A Peierls distortion of the spinless t–V model on the diamond chain at n = 1/3

Spinless fermions move on an infinite one-dimensional lattice with sites A, B and C in each cell. Each cell's bonds, with the far end's cell offset in brackets, are A–B, A–C, B–A(1), C–A(1). Coordination numbers are 4 for A, and 2 for B and C.

  H = Σ_bonds [−t T_ij + V n_i n_j],

with T_ij = c†_i c_j + h.c. and n_i = c†_i c_i. Here t = 1 and V = −1. There are n = 1/3 fermions per site, or 1 per cell, and e is the ground-state energy per site. A static distortion multiplies t by 1 + u on A–B and C–A(1), and by 1 − u on A–C and B–A(1), at an elastic cost Ku² per site, with |u| ≤ 1. For which K does the minimum of Φ = e(u) + Ku² provably lie at u ≠ 0, and where?

Bounds on e, Φ and |u| are rounded outwards (lower ones down, upper ones up), and the limits on K down. Gaps come from the printed numbers.

Lower bounds come from Anderson's argument. In a symmetry-averaged state equivalent terms have equal means, so one cell of H − μ Σ n_i has the same mean as any cluster operator h with the same total coefficient for each type of term. That mean is at least the lowest level of h over all particle numbers. The equivalent sites are B ~ C. At u ≠ 0 only the symmetries that keep the distortion count, so some types split. The coefficients are optimized on the sites A0 B0 C0 A1 B1 C1, and then on A0 B0 C0 A1 B1 C1 A2 B2 C2 A3 B3 C3 A4, there with T_ij and n_i n_j allowed on further pairs, in 5 s a point. Sites are named by position, so B1 is site B of cell 1. Upper bounds are from matrix-product states of bond dimension up to 56. The gap between the two is given relative to the energy 0.5581 that the undistorted trial state gains over uncorrelated sites, filled at random. At u = 0 these have energy −0.1481.

At u = 0, with sites numbered from 1 as listed, the coefficients on six sites, at μ = −1.4, round to
  h = −0.93(T_12 + T_13)/2 − 1.77(T_24 + T_34)/2 − 1.3(T_45 + T_46)/2 − 1.38(n_1 n_2 + n_1 n_3)/2 − 1.17(n_2 n_4 + n_3 n_4)/2 − 1.45(n_4 n_5 + n_4 n_6)/2 + 0.55 n_1 + 0.85 n_4 + 1.68(n_2 + n_3)/2 + 1.12(n_5 + n_6)/2.
With 0, 1, 2, … fermions the lowest levels are about 0.00, −0.864, −0.866, −0.80, −0.69, −0.58, 0.20. The proved minimum gives e ≥ [−0.8656 − 1.4]/3 = −0.7552.

At u = 0.5, the coefficients on six sites, at μ = −1.52, round to
  h = −0.21 T_12 − 1.51 T_34 − 1.28 T_45 − 0.18 T_13 − 0.57 T_24 − 0.25 T_46 + 0.08 n_1 n_2 − 1.51 n_3 n_4 − 0.57 n_4 n_5 − 0.04 n_1 n_3 − 1.06 n_2 n_4 − 0.9 n_4 n_6 + 0.16 n_1 + 1.36 n_4 + 0.76 n_2 + 1.03 n_3 + 0.77 n_5 + 0.48 n_6.
The levels are about 0.00, −0.979, −0.980, −0.977, −0.88, −0.50, 0.56. The proved minimum gives e ≥ [−0.9801 − 1.52]/3 ≥ −0.8334.

The table's other lower bounds, including all those on 13 sites, come from separate certificates that are not shown. Unless stated otherwise, what follows uses the better lower bound in each row.
u | lower bound, 6 sites | lower bound, 13 sites | upper bound | gap
0 | −0.7552 | −0.7185 | −0.7062 | 2.2%
0.1 | −0.7585 | −0.7222 | – | –
0.2 | −0.7683 | −0.7349 | −0.7304 | 0.81%
0.3 | −0.7844 | −0.7568 | −0.7546 | 0.39%
0.4 | −0.8062 | −0.7856 | −0.7844 | 0.22%
0.5 | −0.8334 | −0.8191 | −0.8185 | 0.11%
0.6 | −0.8653 | −0.8564 | −0.8562 | 0.036%
0.8 | −0.9419 | −0.9397 | −0.9395 | 0.036%
1 | −1.0313 | −1.0305 | – | –

The lattice distorts if some trial state has Φ below the lower bound at u = 0:
  u = 0.2: (−0.7185 + 0.7304)/0.2² proves it for K < 0.297
  u = 0.3: (−0.7185 + 0.7546)/0.3² proves it for K < 0.401
  u = 0.4: (−0.7185 + 0.7844)/0.4² proves it for K < 0.411
  u = 0.5: (−0.7185 + 0.8185)/0.5² proves it for K < 0.400
  u = 0.6: (−0.7185 + 0.8562)/0.6² proves it for K < 0.382
  u = 0.8: (−0.7185 + 0.9395)/0.8² proves it for K < 0.345
So u ≠ 0 for every K < 0.411. The bound from six sites would reach K < 0.287. If the trial energy at u = 0 were exact, the limit would be 0.605.

A symmetry reverses u, and e is concave in u since H is linear in it. So between grid points e lies above the chords of the lower bounds. At K = 0.33 the best trial state has Φ ≤ −0.8562 + 0.33 × 0.6² ≤ −0.7374.
range of u | slope of the chord | Φ is at least | verdict
0 to 0.1 | −0.037 | −0.7196 | excluded
0.1 to 0.2 | −0.127 | −0.7218 | excluded
0.2 to 0.3 | −0.219 | −0.7271 | excluded
0.3 to 0.4 | −0.288 | −0.7328 | excluded
0.4 to 0.5 | −0.335 | −0.7366 | excluded
0.5 to 0.6 | −0.373 | −0.7381 | possible
0.6 to 0.8 | −0.4165 | −0.7380 | possible
0.8 to 1 | −0.454 | −0.7285 | excluded
Solving for the crossings, and rounding outwards, leaves 0.52 ≤ |u| ≤ 0.68.

At K = 0.23, u = 0.8 gives Φ ≤ −0.7923, which leaves 0.79 ≤ |u| ≤ 1. At K = 0.7, u = 0 gives Φ ≤ −0.7062, which leaves |u| ≤ 0.22. At K = 2, u = 0 gives Φ ≤ −0.7062, which leaves |u| ≤ 0.09.